H₄³⁺ as a tall trigonal pyramid: a two-sided bound from Temple's inequality, with the next level bounded by Sturmians

An electron moves around these fixed nuclei, with positions (x, y, z) in bohr:
  1: charge 1 at (0, 0, 0.45)
  2: charge 1 at (0.277, 0, −0.15)
  3: charge 1 at (−0.139, 0.24, −0.15)
  4: charge 1 at (−0.139, −0.24, −0.15)
E is the ground-state energy. In atomic units, without the constant repulsion between the nuclei, H = −∇²/2 + V, where V is the sum over the nuclei of −(charge)/(distance from the nucleus). Write Δ for ∇².
A variational calculation with many Gaussians gives E ≈ −4.9369 (computed). It guides the search, but the proof does not rely on it. The task is to bound E from both sides, without a basis set. Proved bounds are rounded outwards at each step, and the window comes from the printed bounds.

Let E₁ be the next level among states that are even in y, as the lowest one is. On these states (H − E)(H − E₁) ≥ 0, as no level lies between. For a trial state with mean ⟨H⟩ < E₁ and variance σ² = ⟨H²⟩ − ⟨H⟩², that gives
  ⟨H⟩ − σ²/(E₁ − ⟨H⟩) ≤ E ≤ ⟨H⟩ (Temple's inequality).
E₁ may be replaced by a proved lower bound that is still above ⟨H⟩, but not by a variational estimate, which is too high. So first bound E₁ from below.

Let T = (k² − ∇²)/2. By the Birman–Schwinger principle, H has as many levels below −k²/2 as −kT⁻¹V has eigenvalues above k. For one nucleus of charge Z, that operator's eigenvalues are Z/n, and its eigenfunctions are the Sturmians of shell n, which are hydrogen-like orbitals that all have the exponent k. Keep the shells n ≤ N on each nucleus, and raise its other eigenvalues to Z/(N + 1). In the inner product ⟨f|T|g⟩, that gives
  −kT⁻¹V ≤ C + F,
where the number C is the sum of Z/(N + 1) over the nuclei, and F is the sum of Z(1/n − 1/(N + 1)) times the projection on each shell that is kept. F has finite rank, so its eigenvalues are those of a small matrix of the Sturmians' overlaps. These are polynomials times exponentials, such as (1 + kR) exp(−kR) for two 1s Sturmians a distance R apart. If C plus F's second largest eigenvalue on these states is at most k, then E₁ ≥ −k²/2. Each step tries one more shell on each group of nuclei, up to N = 3, and keeps the best if it gains enough. Here are the smallest such k, rounded up, as shells are added, where N is listed for the groups of nuclei {1} and {2, 3, 4}:
  N | size of the matrix | C | k | F's two largest eigenvalues | −k²/2, rounded down
  1, 1 | 3 | 2.000 | 2.26 | 1.452, 0.253 | −2.6
  2, 1 | 6 | 1.833 | 2.24 | 1.609, 0.401 | −2.6
  1, 2 | 10 | 1.500 | 2.11 | 1.978, 0.602 | −2.3 (kept)
One more step, not shown, raises the bound by less than 5% of its distance from the computed E, so it is not kept. At k = 2.11, the condition was verified in interval arithmetic, which proves E₁ ≥ −2.3.

Terms that are alike share a coefficient, and are written as sums:
  Σ is over all the nuclei
  Σ_A is over nucleus 1
  Σ_B is over nuclei 2, 3 and 4
  Σ_K is over the pairs (2, 3), (2, 4) and (3, 4), 0.48 apart
  Σ_L is over the pairs (1, 2), (1, 3) and (1, 4), 0.66 apart
  Σ_T is over the triple (2, 3, 4)
  Σ_U is over the triples (1, 2, 3), (1, 2, 4) and (1, 3, 4)
Inside a sum, a, b and d are the electron's distances from the first, second and third nucleus. So |∇a| = 1 and Δa = 2/a, and c = ∇a·∇b is the cosine of the angle between the directions to the two nuclei. Also r² = x² + y² + z².

Now take ψ = P, with P a combination of Slater-like functions, so that Hψ = VP − ΔP/2. The variance is the mean square of Hψ/ψ − ⟨H⟩, the deviation of the local energy. The tables of regions show where that is large, but do not steer the search. Each round scans a fixed list of functions, with exponents and constants sized from the variational calculation, skipping any that are nearly combinations of those in use. Of the candidates that do not raise ⟨H⟩ too far, it keeps the one that gives the least σ². The others shown are sampled afterwards, favouring a low σ² or ⟨H⟩ but leaving out near-ties with the one kept. These rounds are only computed, and the last state is then treated rigorously.

Using the computed E, draw an exponent at random near 0.9√(−2E), and round it. Start with equal orbitals on all the nuclei, P = Σ(exp(−2.9a)).
Then ⟨H⟩ ≈ −4.89 and σ² ≈ 3.6. Temple's correction is about 3.6/2.6 ≈ 1.4.

Round 1. The variance comes from these regions:
  region | probability | share of σ² | mean deviation there
  within 0.2 of nucleus 1 | 3% | 32% | 4
  within 0.2 of nucleus 2, 3 or 4 | 11% | 55% | 1.8
  in between | 82% | 13% | −0.4
  over 1 from every nucleus | 4% | under 0.5% | 0.06
Some of the candidates have these Laplacians:
  f = exp(−2.9√(0.3 + r²)), Δf = (8.41r²/(0.3 + r²) + 2.9r²/((0.3 + r²)√(0.3 + r²)) − 8.7/√(0.3 + r²)) exp(−2.9√(0.3 + r²)).
  f = Σ_L((a − b)² exp(−1.45a − 1.45b)), Δf = Σ_L((4(a − b)/a − 2.9(a − b)²/a − 4(a − b)/b − 2.9(a − b)²/b + 4(1 − c) + 4.205(1 + c)(a − b)²) exp(−1.45a − 1.45b)).
With the coefficients that minimize σ² for each of the 90 candidates, the results include:
  function | its coefficient | ⟨H⟩ | σ²
  Σ_U(exp(−0.97a − 0.97b − 0.97d)) | 4.8 | −4.908 | 0.255
  exp(−2.9√(0.3 + r²)) | 7.5 | −4.918 | 0.172
  Σ_T((a + b + d) exp(−0.97a − 0.97b − 0.97d)) | 1.6 | −4.794 | 1.24
  Σ_K(exp(−2.9b)/(0.5 + a) + exp(−2.9a)/(0.5 + b)) | −0.047 | −4.877 | 3.54
  Σ_L((a − b)² exp(−1.45a − 1.45b)) | −0.99 | −4.923 | 0.882
Keep exp(−2.9√(0.3 + r²)). Rounded, P = Σ(exp(−2.9a)) + 7 exp(−2.9√(0.3 + r²)).
Then ⟨H⟩ ≈ −4.919 and σ² ≈ 0.18. Temple's correction is about 0.18/2.6 ≈ 0.069.

Round 2. The variance comes from these regions:
  region | probability | share of σ² | mean deviation there
  within 0.2 of nucleus 1 | 2% | 20% | 0.5
  within 0.2 of nucleus 2, 3 or 4 | 9% | 31% | −0.6
  in between | 84% | 46% | 0.03
  over 1 from every nucleus | 5% | 3% | 0.31
Some of the candidates have these Laplacians:
  f = Σ_K(exp(−2a − 2b)), Δf = Σ_K((−4/a − 4/b + 8 + 8c) exp(−2a − 2b)).
  f = Σ_L(exp(−1.45a − 1.45b)/(a + b)), Δf = Σ_L((−2.9/(a(a + b)) − 2.9/(b(a + b)) + 4.205(1 + c)/(a + b) − 2/(a(a + b)²) − 2/(b(a + b)²) + 5.8(1 + c)/(a + b)² + 4(1 + c)/(a + b)³) exp(−1.45a − 1.45b)).
  f = z exp(−2.9√(1 + r²))/(1 + r²), Δf = (−14.5z/((1 + r²)√(1 + r²)) − 10z/(1 + r²)² + 8.41r²z/(1 + r²)² + 14.5r²z/((1 + r²)²√(1 + r²)) + 8r²z/(1 + r²)³) exp(−2.9√(1 + r²)).
With the coefficients that minimize σ² for each of the 89 candidates, the results include:
  function | its coefficient | ⟨H⟩ | σ²
  Σ_K(exp(−2.9b)/(0.5 + a) + exp(−2.9a)/(0.5 + b)) | 0.18 | −4.9305 | 0.0600
  Σ_K(exp(−2a − 2b)) | 0.76 | −4.9340 | 0.0303
  Σ_L(exp(−1.45a − 1.45b)/(a + b)) | no gain (meaning under about 1%)
  z exp(−2.9√(1 + r²))/(1 + r²) | −1.9 | −4.9197 | 0.170
Keep Σ_K(exp(−2a − 2b)). Rounded, P = Σ(exp(−2.9a)) + 9.5 exp(−2.9√(0.3 + r²)) + 0.8 Σ_K(exp(−2a − 2b)).
Then ⟨H⟩ ≈ −4.934 and σ² ≈ 0.031. Temple's correction is about 0.031/2.6 ≈ 0.012.

Round 3. The variance comes from these regions:
  region | probability | share of σ² | mean deviation there
  within 0.2 of nucleus 1 | 2% | 36% | −0.6
  within 0.2 of nucleus 2, 3 or 4 | 10% | 17% | −0.04
  in between | 83% | 40% | 0.01
  over 1 from every nucleus | 5% | 7% | 0.21
Some of the candidates have these Laplacians:
  f = Σ_L(exp(−2a − 2b)), Δf = Σ_L((−4/a − 4/b + 8 + 8c) exp(−2a − 2b)).
  f = exp(−4√(0.3 + r²)), Δf = (16r²/(0.3 + r²) + 4r²/((0.3 + r²)√(0.3 + r²)) − 12/√(0.3 + r²)) exp(−4√(0.3 + r²)).
  f = Σ_L((a + b) exp(−1.45a − 1.45b)), Δf = Σ_L((2/a − 2.9(a + b)/a + 2/b − 2.9(a + b)/b − 5.8(1 + c) + 4.205(1 + c)(a + b)) exp(−1.45a − 1.45b)).
  f = Σ_K((a² − b²) exp(−4a) + (b² − a²) exp(−4b)), Δf = Σ_K((−24a + 8b²/a + 16a² − 16b² + 16bc) exp(−4a) + (8a²/b − 24b − 16a² + 16ac + 16b²) exp(−4b)).
  f = Σ_A(exp(−2.9a)/(0.5 + a)), Δf = Σ_A((−5.8/(a(0.5 + a)) + 8.41/(0.5 + a) − 2/(a(0.5 + a)²) + 5.8/(0.5 + a)² + 2/(0.5 + a)³) exp(−2.9a)).
  f = Σ_A(a² exp(−4a)), Δf = Σ_A((6 − 24a + 16a²) exp(−4a)).
With the coefficients that minimize σ² for each of the 88 candidates, the results include:
  function | its coefficient | ⟨H⟩ | σ²
  Σ_L(exp(−2a − 2b)) | 0.39 | −4.9358 | 0.0138
  exp(−4√(0.3 + r²)) | 4.1 | −4.9363 | 0.0179
  Σ_L((a + b) exp(−1.45a − 1.45b)) | −0.23 | −4.9366 | 0.0153
  Σ_K((a² − b²) exp(−4a) + (b² − a²) exp(−4b)) | 0.097 | −4.9344 | 0.0263
  Σ_A(exp(−2.9a)/(0.5 + a)) | 0.050 | −4.9347 | 0.0264
  Σ_A(a² exp(−4a)) | −1.9 | −4.9359 | 0.0153
Keep Σ_L(exp(−2a − 2b)). Rounded, P = Σ(exp(−2.9a)) + 10.5 exp(−2.9√(0.3 + r²)) + 0.9 Σ_K(exp(−2a − 2b)) + 0.4 Σ_L(exp(−2a − 2b)).
Then ⟨H⟩ ≈ −4.9356 and σ² ≈ 0.014. Temple's correction is about 0.014/2.6 ≈ 0.0054.

Round 4. The variance comes from these regions:
  region | probability | share of σ² | mean deviation there
  within 0.2 of nucleus 1 | 2% | 19% | −0.13
  within 0.2 of nucleus 2, 3 or 4 | 10% | 19% | −0.10
  in between | 83% | 52% | 0.01
  over 1 from every nucleus | 5% | 10% | 0.16
Some of the candidates have these Laplacians:
  f = Σ_L(ab exp(−1.45a − 1.45b)), Δf = Σ_L((2a/b + 2b/a − 2.9a(2 + c) − 2.9b(2 + c) + 2c + 4.205ab(1 + c)) exp(−1.45a − 1.45b)).
  f = Σ_K((a − b) exp(−2.9a) + (b − a) exp(−2.9b)), Δf = Σ_K((2/a − 5.8(a − b)/a − 2/b + 5.8(c − 1) + 8.41(a − b)) exp(−2.9a) + (−2/a + 2/b − 5.8(b − a)/b + 5.8(c − 1) + 8.41(b − a)) exp(−2.9b)).
  f = Σ_B(a exp(−4a)), Δf = Σ_B((2/a − 16 + 16a) exp(−4a)).
  f = Σ_A(a² exp(−10a)), Δf = Σ_A((6 − 60a + 100a²) exp(−10a)).
  f = r² exp(−2.9√(1 + r²)), Δf = (6 + 8.41r⁴/(1 + r²) + 2.9r⁴/((1 + r²)√(1 + r²)) − 20.3r²/√(1 + r²)) exp(−2.9√(1 + r²)).
  f = exp(−4√(1 + r²)), Δf = (16r²/(1 + r²) + 4r²/((1 + r²)√(1 + r²)) − 12/√(1 + r²)) exp(−4√(1 + r²)).
With the coefficients that minimize σ² for each of the 86 candidates, the results include:
  function | its coefficient | ⟨H⟩ | σ²
  Σ_L(ab exp(−1.45a − 1.45b)) | −0.15 | −4.9365 | 0.0115
  Σ_K((a − b) exp(−2.9a) + (b − a) exp(−2.9b)) | 0.015 | −4.9358 | 0.0137
  Σ_B(a exp(−4a)) | 0.28 | −4.9364 | 0.0106
  Σ_A(a² exp(−10a)) | 1.6 | −4.9357 | 0.0133
  r² exp(−2.9√(1 + r²)) | −0.89 | −4.9364 | 0.0115
  Σ_T(abd exp(−0.97a − 0.97b − 0.97d)) | −0.24 | −4.9363 | 0.0116
  exp(−4√(1 + r²)) | 38 | −4.9363 | 0.00940
Keep exp(−4√(1 + r²)). Rounded, P = Σ(exp(−2.9a)) + 7.7 exp(−2.9√(0.3 + r²)) + 1.1 Σ_K(exp(−2a − 2b)) + 0.55 Σ_L(exp(−2a − 2b)) + 38 exp(−4√(1 + r²)).
Then ⟨H⟩ ≈ −4.9363 and σ² ≈ 0.0096. Temple's correction is about 0.0096/2.6 ≈ 0.0037.

Round 5. The variance comes from these regions:
  region | probability | share of σ² | mean deviation there
  within 0.2 of nucleus 1 | 2% | 19% | −0.14
  within 0.2 of nucleus 2, 3 or 4 | 10% | 27% | −0.10
  in between | 84% | 53% | 0.02
  over 1 from every nucleus | 4% | 1% | −0.04
Some of the candidates have these Laplacians:
  f = Σ_K(exp(−1.45a − 1.45b)), Δf = Σ_K((−2.9/a − 2.9/b + 4.205(1 + c)) exp(−1.45a − 1.45b)).
  f = Σ_L((b² − a²) exp(−4b)), Δf = Σ_L((8a²/b − 24b − 16a² + 16ac + 16b²) exp(−4b)).
  f = Σ_L(exp(−2.9b)/(2 + a)), Δf = Σ_L((−5.8/(b(2 + a)) + 8.41/(2 + a) − 2/(a(2 + a)²) + 5.8c/(2 + a)² + 2/(2 + a)³) exp(−2.9b)).
  f = Σ_K((a + b)² exp(−1.45a − 1.45b)), Δf = Σ_K((4(a + b)/a − 2.9(a + b)²/a + 4(a + b)/b − 2.9(a + b)²/b + 4(1 + c) − 11.6(1 + c)(a + b) + 4.205(1 + c)(a + b)²) exp(−1.45a − 1.45b)).
With the coefficients that minimize σ² for each of the 85 candidates, the results include:
  function | its coefficient | ⟨H⟩ | σ²
  Σ_A(exp(−2.9a)/(0.5 + a)) | no gain
  Σ_K(exp(−1.45a − 1.45b)) | 1.1 | −4.9367 | 0.00542
  Σ_L((b² − a²) exp(−4b)) | −0.14 | −4.9366 | 0.00826
  Σ_L(exp(−2.9b)/(2 + a)) | no gain
  Σ_T(exp(−0.97a − 0.97b − 0.97d)) | 2.0 | −4.9369 | 0.00630
  Σ_K((a + b)² exp(−1.45a − 1.45b)) | no gain
Keep Σ_K(exp(−1.45a − 1.45b)). Rounded, P = Σ(exp(−2.9a)) + 6.5 exp(−2.9√(0.3 + r²)) + 0.58 Σ_K(exp(−2a − 2b)) + Σ_L(exp(−2a − 2b)) + 44 exp(−4√(1 + r²)) + 1.1 Σ_K(exp(−1.45a − 1.45b)).
Then ⟨H⟩ ≈ −4.9368 and σ² ≈ 0.0055. Temple's correction is about 0.0055/2.6 ≈ 0.0021.
One more round finds a smaller σ², but it is below the search's preset floor on σ², so that state is not kept, and the search stops.

For the last state kept, integration with interval arithmetic on boxes, with separate bounds at the nuclei and far away, gives −4.93693 ≤ ⟨H⟩ ≤ −4.93659 and σ² ≤ 0.00558. Temple's correction is at most 0.00558/2.63 ≤ 0.00213, which proves −4.93906 ≤ E ≤ −4.93659, a window of 0.0025.